Two-electron density-matrix bounds for CF₂⁺ with C–F1 at 2.1 Å, (7e, 7o)

The model geometry is C2v, with these bond lengths in Å: each C–F 1.21. Angle: F1–C–F2 125°. From there C–F1 is set to 2.1 Å, the pieces moving rigidly. H is the Coulomb Hamiltonian of 7 electrons in the 7 natural orbitals of a ²A′ CASSCF/cc-pVDZ solution, with 8 inner orbitals (7 a′, 1 a″) kept full. This finite model is defined by its integrals in double precision, and its lower bounds say nothing about the continuum.

Orbitals (Cs labels; main atomic weights):
1 (a′): σ(C–F2); F2 2p 73%, C 2p 13%
2 (a″): π(C–F2); F2 2p 85%, C 2p 14%
3 (a′): on C; C 2s 68%, C 2p 26%
4 (a′): F1 2p
5 (a′): in-plane π*(C–F2); C 2p 83%, F2 2p 9%
6 (a″): π*(C–F2); C 2p 71%, F2 2p 12%, non-valence 17%
7 (a′): σ*(C–F2); C 2p 43%, F2 2p 16%, non-valence 20%

The determinant Φ with occupations |2221000⟩ and unpaired spins up lies at −236.2056 hartree. E is H's lowest doublet eigenvalue, in millihartree (mEh) from there, and −E will be called the correlation energy. How closely does each positivity condition bound E, and what does it forbid?

Energy bounds are rounded outwards (lower ones down, upper ones up). The gaps and percentages that follow come from the printed numbers, and are rounded down where marked ≥.

⟨H⟩ is linear in the one- and two-electron density matrices (the moments), so its minimum under conditions that every state obeys is a lower bound, here certified in interval arithmetic. The minimizing moments are called the optimum. With annihilators a, occupations n = a†a and their total N, ⟨B†B⟩ ≥ 0 for any linear combination B of monomials aa (D), a†a† (Q) or a†a (G). For aaa (T1) or a†aa (T2), the three-electron terms cancel in ⟨B†B + BB†⟩ ≥ 0. With S_z = S = 1/2, the sum rules are ⟨X(N↑ − 4)⟩ = ⟨X(N↓ − 3)⟩ = ⟨XS₊⟩ = 0 for X = 1 or a†a. They fix 6 ↑↑, 12 ↑↓ and 3 ↓↓ electron pairs, and 3, 12 and 6 hole pairs. The 923 distinct moments fill blocks of these sizes.
operators | A′ | A″
D, Q, ΔS_z = 0 | 29 | 20
D, Q, ΔS_z = ±1 | 11 | 10
G, ΔS_z = 0 | 58 | 40
G, ΔS_z = ±1 | 29 | 20
T1, ΔS_z = ±1/2 | 75 | 72
T1, ΔS_z = ±3/2 | 15 | 20
T2, ΔS_z = ±1/2 | 260 | 230
T2, ΔS_z = ±3/2 | 75 | 72

H couples Φ by V = 113 mEh to a function with occupations |2201200⟩ that lies Δ = 727 above it, so those two alone reach about Δ/2 − √(V² + Δ²/4) = −17. Full CI (404 ²A′ functions) gives a state Ψ with the leading weights |2221000⟩ 0.947, |2201200⟩ 0.021, |2021020⟩ 0.0082, |1121011⟩ 0.0081, |0221002⟩ 0.0034, |2111011⟩ 0.0019 and occupations 1.978, 1.970, 1.945, 1.000, 0.051, 0.033, 0.023. Ψ proves E ≤ −90.989 and is numerically exact, so a lower bound's gap to that is its own slack. Among cheaper upper bounds, CISD (89 functions) gives −86.6, CISDT (239 functions) gives −88.3 and CISDTQ (361 functions) gives −90.927, with excitations counted by orbital occupations.

In the ladder, Pauli caps each spin orbital at one electron. An eigenvalue is the least value of a condition's mean square over B with coefficients of norm 1, and the last column has those below −10⁻⁵ of the next two conditions, at each optimum.
conditions | E ≥ | gap | gap over −E | seconds | eigenvalues
D | −3776 | 3685.011 | 4050% | 0.6 | Q −2.5, G −8.8
D+Pauli | −3390 | 3299.011 | 3626% | 0.5 | Q −1.0, G −4.6
DQ | −370 | 279.011 | 307% | 0.5 | G −0.79, T1 −0.21
DG | −104.23 | 13.241 | 15% | 0.9 | Q −0.026, T1 −0.026
DQG | −98.11 | 7.121 | 7.8% | 0.7 | T1 −0.0069, T2 −0.0096
DQG+T1 | −92.967 | 1.978 | 2.2% | 1.2 | T2 −0.0011
DQG+T2 | −91.248 | 0.259 | 0.28% | 12 | –
DQG+T1+T2 | −91.248 | 0.259 | 0.28% | 8.7 | –

D alone lets orbital 1 [σ(C–F2)] hold 3.05 electrons, and Pauli closes 10% of the D gap.

The D+Pauli optimum violates Q, for example on orbitals 2 [π(C–F2)] and 4 [F1 2p]. For B = a†₂↑a†₄↑, B†B = (1−n₂↑)(1−n₄↑) = 1 − n₂↑ − n₄↑ + n₂↑n₄↑ has the rounded mean 0.000 in Ψ, but −0.835 in that optimum. In all, Q closes 92% of the D+Pauli gap. Imposing this inequality alone gives E ≥ −3367, or 0.8% of the gain from Q. All of Q on these 2 orbitals gives E ≥ −3099, or 9.6% of that gain.

The DQ optimum violates G, for example on orbitals 3 [on C], 4 [F1 2p] and 5 [in-plane π*(C–F2)]. Take B₁ = a†₃↑a₄↓ and B₂ = a†₅↑a₄↓.
rounded mean of | Ψ | DQ
B₁†B₁ = (1−n₃↑)n₄↓ = n₄↓ − n₃↑n₄↓ | 0.000 | 0.082
B₂†B₂ = n₄↓(1−n₅↑) = n₄↓ − n₄↓n₅↑ | 0.000 | 0.022
B₁†B₂ = −n₄↓a†₅↑a₃↑ | 0.000 | 0.134
In the last column the cross term's size exceeds the Cauchy–Schwarz limit √(0.082×0.022) = 0.042. For B = B₁ − B₂, ⟨B†B⟩ = 0.082 + 0.022 − 2×0.134 = −0.164, against 0.000 in Ψ. In all, G closes 97% of the DQ gap. Imposing this 2×2 block alone gives E ≥ −367, or 1.1% of the gain from G. All of G on these 3 orbitals gives E ≥ −360, or 3.7% of that gain.

The DG optimum violates Q, for example on orbitals 2 [π(C–F2)] and 6 [π*(C–F2)]. Take B₁ = a†₆↑a†₆↓ and B₂ = a†₂↑a†₂↓.
rounded mean of | Ψ | DG
B₁†B₁ = (1−n₆↑)(1−n₆↓) = 1 − n₆↑ − n₆↓ + n₆↑n₆↓ | 0.977 | 0.976
B₂†B₂ = (1−n₂↑)(1−n₂↓) = 1 − n₂↑ − n₂↓ + n₂↑n₂↓ | 0.009 | 0.005
B₁†B₂ = a₆↓a₆↑a†₂↑a†₂↓ = a†₂↑a†₂↓a₆↓a₆↑ | −0.091 | −0.105
In the last column the cross term's size exceeds the Cauchy–Schwarz limit √(0.976×0.005) = 0.070. For B = B₁ + 7B₂, ⟨B†B⟩ = 0.976 + 49×0.005 − 14×0.105 = −0.249, against 0.144 in Ψ. In all, Q closes 46% of the DG gap. Imposing this 2×2 block alone gives E ≥ −103.92, or 5.1% of the gain from Q. All of Q on these 2 orbitals gives E ≥ −103.88, or 5.7% of that gain.

The DQG optimum violates T1, for example on orbitals 2 [π(C–F2)] and 4 [F1 2p]. For B = a₄↓a₄↑a₂↓ (braces are anticommutators), {B†, B} = n₂↓n₄↑n₄↓ + (1−n₂↓)(1−n₄↑)(1−n₄↓) = 1 − n₂↓ − n₄↑ − n₄↓ + n₂↓n₄↑ + n₂↓n₄↓ + n₄↑n₄↓ has the mean 0.0004 in Ψ, but −0.0015 in that optimum. In all, T1 closes 72% of the DQG gap. Imposing this inequality alone gives E ≥ −98.05, or 1.2% of the gain from T1. All of T1 on these 2 orbitals gives E ≥ −98.04, or 1.4% of that gain.

The DQG optimum violates T2, for example on orbitals 2 [π(C–F2)], 5 [in-plane π*(C–F2)] and 6 [π*(C–F2)]. Take B₁ = a†₆↑a₅↓a₂↓ and B₂ = a†₅↑a₆↓a₂↓.
rounded mean of | Ψ | DQG
{B₁†, B₁} = n₂↓n₅↓(1−n₆↑) + (1−n₂↓)(1−n₅↓)n₆↑ = n₆↑ + n₂↓n₅↓ − n₂↓n₆↑ − n₅↓n₆↑ | 0.0325 | 0.0345
{B₂†, B₂} = n₂↓(1−n₅↑)n₆↓ + (1−n₂↓)n₅↑(1−n₆↓) | 0.0020 | −0.0008
{B₁†, B₂} = −[n₂↓ + (1−n₂↓)]a†₅↑a†₅↓a₆↓a₆↑ = −a†₅↑a†₅↓a₆↓a₆↑ | −0.0061 | −0.0094
The last column's −0.0008 for B₂ is already impossible, and the cross term makes it worse. For B = B₁ + 3B₂, ⟨B†B + BB†⟩ = 0.0345 − 9×0.0008 − 6×0.0094 = −0.0291, against 0.0139 in Ψ. In all, T2 closes 96% of the DQG gap. Imposing this 2×2 block alone gives E ≥ −98.02, or 1.3% of the gain from T2. All of T2 on these 3 orbitals gives E ≥ −97.78, or 4.8% of that gain.

The DQG+T1 optimum violates T2, for example on orbitals 1 [σ(C–F2)], 2 [π(C–F2)] and 6 [π*(C–F2)]. Take B₁ = a†₁↑a₂↓a₁↓ and B₂ = a†₆↑a₆↓a₂↓.
rounded mean of | Ψ | DQG+T1
{B₁†, B₁} = (1−n₁↑)n₁↓n₂↓ + n₁↑(1−n₁↓)(1−n₂↓) = n₁↑ − n₁↑n₁↓ − n₁↑n₂↓ + n₁↓n₂↓ | 0.00445 | 0.00427
{B₂†, B₂} = n₂↓(1−n₆↑)n₆↓ + (1−n₂↓)n₆↑(1−n₆↓) | 0.00043 | 0.00012
{B₁†, B₂} = −[n₂↓ + (1−n₂↓)]a†₁↓a†₆↑a₆↓a₁↑ = −a†₁↓a†₆↑a₆↓a₁↑ | −0.00115 | −0.00132
In the last column the cross term's size exceeds the Cauchy–Schwarz limit √(0.00427×0.00012) = 0.00072. For B = B₁ + 3B₂, ⟨B†B + BB†⟩ = 0.00427 + 9×0.00012 − 6×0.00132 = −0.00257, against 0.00142 in Ψ. In all, T2 closes 87% of the DQG+T1 gap. Imposing this 2×2 block alone gives E ≥ −92.951, or 0.9% of the gain from T2. All of T2 on these 3 orbitals gives E ≥ −92.932, or 2.0% of that gain.

The optima's moments, here and above, are uncertified. In this selection, n with no arrow counts both spins, and S is an orbital's spin.
rounded mean of | Ψ | DQG+T1+T2 | DQG+T1 | DQG | DQ
n₁ | 1.978 | 1.978 | 1.977 | 1.975 | 1.822
n₂ | 1.970 | 1.970 | 1.968 | 1.964 | 1.785
n₃ | 1.945 | 1.945 | 1.943 | 1.938 | 1.665
n₄ | 1.000 | 1.000 | 1.000 | 1.001 | 1.002
n₅ | 0.051 | 0.051 | 0.053 | 0.061 | 0.334
n₆ | 0.033 | 0.034 | 0.035 | 0.037 | 0.215
n₇ | 0.023 | 0.023 | 0.024 | 0.025 | 0.177
a†₅↑a†₅↓a₃↓a₃↑ | −0.146 | −0.146 | −0.147 | −0.147 | −0.163
a†₆↑a†₆↓a₂↓a₂↑ | −0.091 | −0.092 | −0.094 | −0.097 | −0.233
a†₇↑a†₇↓a₁↓a₁↑ | −0.059 | −0.060 | −0.062 | −0.066 | −0.154
S₂·S₆ | −0.008 | −0.008 | −0.008 | −0.006 | −0.002
S₁·S₇ | −0.006 | −0.006 | −0.006 | −0.006 | −0.007

So −91.248 ≤ E ≤ −90.989. CISD provably holds at least 86.6/98.11 ≥ 88.2% of the correlation energy by DQG, and 86.6/91.248 ≥ 94.9% by DQG+T1+T2.